Boundary terms in a cluster bound for the Hubbard model on the zigzag ladder at n = 1

Spin-½ electrons move on an infinite one-dimensional lattice. The bonds are of two types:
  α (first neighbours): j–(j+1), with t = 1
  β (second neighbours): j–(j+2), with t = 0.5
Each site has four bonds.

  H = −Σ_bonds t T_ij + Σ_sites U d_i,

with T_ij = Σ_σ (c†_iσ c_jσ + h.c.), n_i = n_i↑ + n_i↓ and d_i = n_i↑ n_i↓. Here U = 10. There is n = 1 electron per site, and e is the ground-state energy per site.

Take 5 consecutive sites, numbered 1 to 5. Which equalities between the means of equivalent operators raise its lower bound on e most, starting from equal weights?

Bounds are rounded outwards (lower ones down, upper ones up). Gaps and percentages come from the printed numbers.

Averaging a ground state over the lattice's symmetries keeps its energy and gives equivalent terms equal means. So if a cluster operator h has the same total coefficient, for each type of term, as one cell of H − μ Σ n_i, then e − μ = ⟨h⟩, which is at least the lowest level λ of h over all sectors of particle number and Sᶻ. Each bound has its own best μ, and a cluster's means refer to a mixture of the lowest states of h with the right density. The cluster has the bonds α 12 23 34 45, β 13 24 35. Equal weights give
  h = −0.25(T_12 + T_23 + T_34 + T_45) − (1/6)(T_13 + T_24 + T_35) + 2(d_1 + d_2 + d_3 + d_4 + d_5) − μ[0.2(n_1 + n_2 + n_3 + n_4 + n_5)],
and e ≥ −0.35555 at μ ≈ 4.00. The largest sector has 100 states. Some of the means that should agree are (uncertified)
  T_12 0.785, T_23 0.496;
  T_13 0.029, T_24 0.113;
  n_1 1.002, n_2 0.992, n_3 1.011.

Upper bounds come from trial states. Uncorrelated sites, filled at random so as to minimize just the on-site terms, have energy 0. A Hartree–Fock state in a doubled cell (local spins up to 0.48, hardly any net spin) gives e ≤ −0.19800. Matrix-product states of bond dimension 16, 40 and 100 give e ≤ −0.27243, −0.27303 and −0.27308. A gap is the distance from a lower bound to −0.27308, relative to the energy 0.27308 gained over the uncorrelated sites.

If operators F and G are equivalent in the lattice, a multiple of F − G may be added to h, and the best one forces ⟨F⟩ = ⟨G⟩. Below, operators are averaged over the permutations generated by (1 5)(2 4). We write S_i for the spin at i, X_ij = Σ_σ (c†_iσ c_jσ + h.c.) n_i,−σ, Y_ij = Σ_σ (c†_iσ c_jσ + h.c.)(n_i,−σ − n_j,−σ)² and S_ij = ½ c†_i σ c_j + h.c. (σ being the Pauli matrices). For the five types of operator whose means disagree most, among simple ones on up to three orbitals, imposing just the most violated relation gives
  n_2 S_3·S_4 − n_3 S_1·S_2, with mean 0.317: e ≥ −0.34561;
  S_2·S_3 − S_1·S_2, with mean 0.313: e ≥ −0.34558;
  n_3 T_12 − n_2 T_34, with mean 0.312: e ≥ −0.34952;
  n_1 S_3·S_4 − n_2 S_4·S_5, with mean 0.306: e ≥ −0.34601;
  Y_12 − Y_23, with mean 0.303: e ≥ −0.34895.
Each step below makes such trials and keeps the best, reoptimizing all coefficients.
step | F | G | ⟨F⟩, ⟨G⟩ before | both after | lower bound | its rise as a share of the starting gap
1 | S_2·S_3 | S_1·S_2 | −0.274, −0.587 | −0.419 | −0.34558 | 12%
2 | n_1 d_2 | n_2 d_1 | 0.019, 0.002 | 0.009 | −0.32718 | 22%
3 | X_12 | X_23 | 0.357, 0.224 | 0.268 | −0.31757 | 12%
4 | X_13 | X_24 | 0.098, 0.030 | 0.045 | −0.31105 | 7.9%
5 | X_25 | X_14 | −0.014, −0.105 | −0.028 | −0.30572 | 6.5%
6 | S_3·S_24 | S_2·S_13 | −0.049, −0.142 | −0.079 | −0.30170 | 4.9%
7 | X_21 | X_23 | 0.303, 0.259 | 0.273 | −0.30060 | 1.3%
8 | n_1 T_23 | n_3 T_12 | 0.590, 0.527 | 0.550 | −0.29815 | 3.0%
9 | n_1 n_2 | n_2 n_3 | 0.977, 0.961 | 0.971 | −0.29608 | 2.5%
10 | n_1 n_3 | n_2 n_4 | 1.005, 0.985 | 0.996 | −0.29316 | 3.5%
11 | T_13 | T_24 | 0.069, 0.043 | 0.052 | −0.29050 | 3.2%
12 | Y_12 | Y_23 | 0.523, 0.508 | 0.511 | −0.28870 | 2.2%
13 | Y_24 | Y_13 | 0.049, 0.039 | 0.047 | −0.28799 | 0.9%
14 | S_3·S_14 | S_2·S_14 | 0.012, −0.009 | 0.002 | −0.28722 | 0.9%
15 | S_1·S_23 | S_3·S_12 | 0.007, −0.002 | 0.005 | −0.28683 | 0.5%

At step 2 the largest mismatch, 0.051 between X_12 and X_21, would have gained 0.00103, against 0.01840 for the one kept. Steps 1, 2, 3, 4, 5, 6, 7, 8, 9, 10, 12, 13, 14 and 15 bring in operators that h did not contain. Rounded to three decimals, the final certificate, at μ = 3.76, adds to h
  0.04(S_2·S_3 − S_1·S_2) + 3.715(n_1 d_2 − n_2 d_1) − 0.271(X_12 − X_23) + 0.146(X_13 − X_24) + 0.114(X_25 − X_14) + 0.117(S_3·S_24 − S_2·S_13) + 0.221(X_21 − X_23) + 0.074(n_1 T_23 − n_3 T_12) + 0.622(n_1 n_2 − n_2 n_3) + 0.573(n_1 n_3 − n_2 n_4) + 0.356(T_13 − T_24) + 0.248(Y_12 − Y_23) + 0.273(Y_24 − Y_13) + 0.09(S_3·S_14 − S_2·S_14) + 0.094(S_1·S_23 − S_3·S_12).
With 0, 1, 2, … electrons the lowest levels are about 0.00, −1.52, −3.01, −3.95, −4.047, −4.047, −4.047, −4.026, −2.24, −0.21, 2.48. The proved minimum gives e ≥ −4.04684 + 3.76 = −0.28684. A separate certificate, not shown, has less rounded coefficients, and its own minimum over all particle numbers gives −0.28683.

Optimizing the weights of H's terms imposes 6 relations and gives −0.28817. Whole families, with P_ij = c†_i↑ c†_i↓ c_j↓ c_j↑ + h.c. and R_kij = c†_k↑ c†_k↓ (c_i↓ c_j↑ + c_j↓ c_i↑) + h.c., add to that:
family | more relations | lower bound | share of that gap closed
+ S_k·S_ij | 6 | −0.28688 | 8.5%
+ d_k S_i·S_j | 6 | −0.28711 | 7.0%
+ n_k S_i·S_j | 6 | −0.28725 | 6.1%
+ X_ij | 6 | −0.28731 | 5.7%
+ n_i d_j | 6 | −0.28737 | 5.3%
+ d_k T_ij | 6 | −0.28740 | 5.1%
+ n_k T_ij | 6 | −0.28744 | 4.8%
+ Y_ij | 2 | −0.28768 | 3.2%
+ n_i n_j | 2 | −0.28776 | 2.7%
+ S_i·S_j | 2 | −0.28777 | 2.7%
+ R_kij | 6 | −0.28785 | 2.1%
+ P_ij | 2 | −0.28796 | 1.4%
+ n_k n_i n_j | 2 | −0.28800 | 1.1%
+ the families on up to two orbitals together | 22 | −0.28429 | 26%
+ the families on up to three orbitals together | 60 | −0.28231 | 39%
The first eight families' largest mismatches at the optimized weights are S_1·S_23 0.006 against S_3·S_12 −0.006; d_2 S_4·S_5 −0.010 against d_1 S_3·S_4 −0.015; n_2 S_4·S_5 −0.417 against n_1 S_3·S_4 −0.429; X_25 −0.040 against X_14 −0.062; n_2 d_3 0.015 against n_1 d_2 0.014; d_1 T_34 0.020 against d_2 T_45 0.014; n_1 T_34 0.543 against n_2 T_45 0.537; Y_24 0.043 against Y_13 0.037.
The family d_i d_j, with two relations, gains next to nothing alone and has no row. The last row took 5 s from a warm start, and the 15 chosen relations reach 94% of its gain over their starting point.

The gap 0.00923 of the best bound splits among the terms of H by the difference of their uncertified means:
term | coefficient per site | mean in the bound | in the best trial state | part of the gap
d_i | 10 | 0.02664 | 0.02511 | −0.01530
T_ij on α bonds | −1 | 0.53761 | 0.51016 | 0.02745
T_ij on β bonds | −0.5 | 0.02214 | 0.02801 | −0.00294
These approximate parts add up to 0.00921.

Result: −0.28231 ≤ e ≤ −0.27308, a gap of 3.4%. The lower bound comes from adding the families on up to three orbitals together, by a separate certificate that is not shown. The best mean-field energy found, −0.19800, is too high by 0.07508 to 0.08431.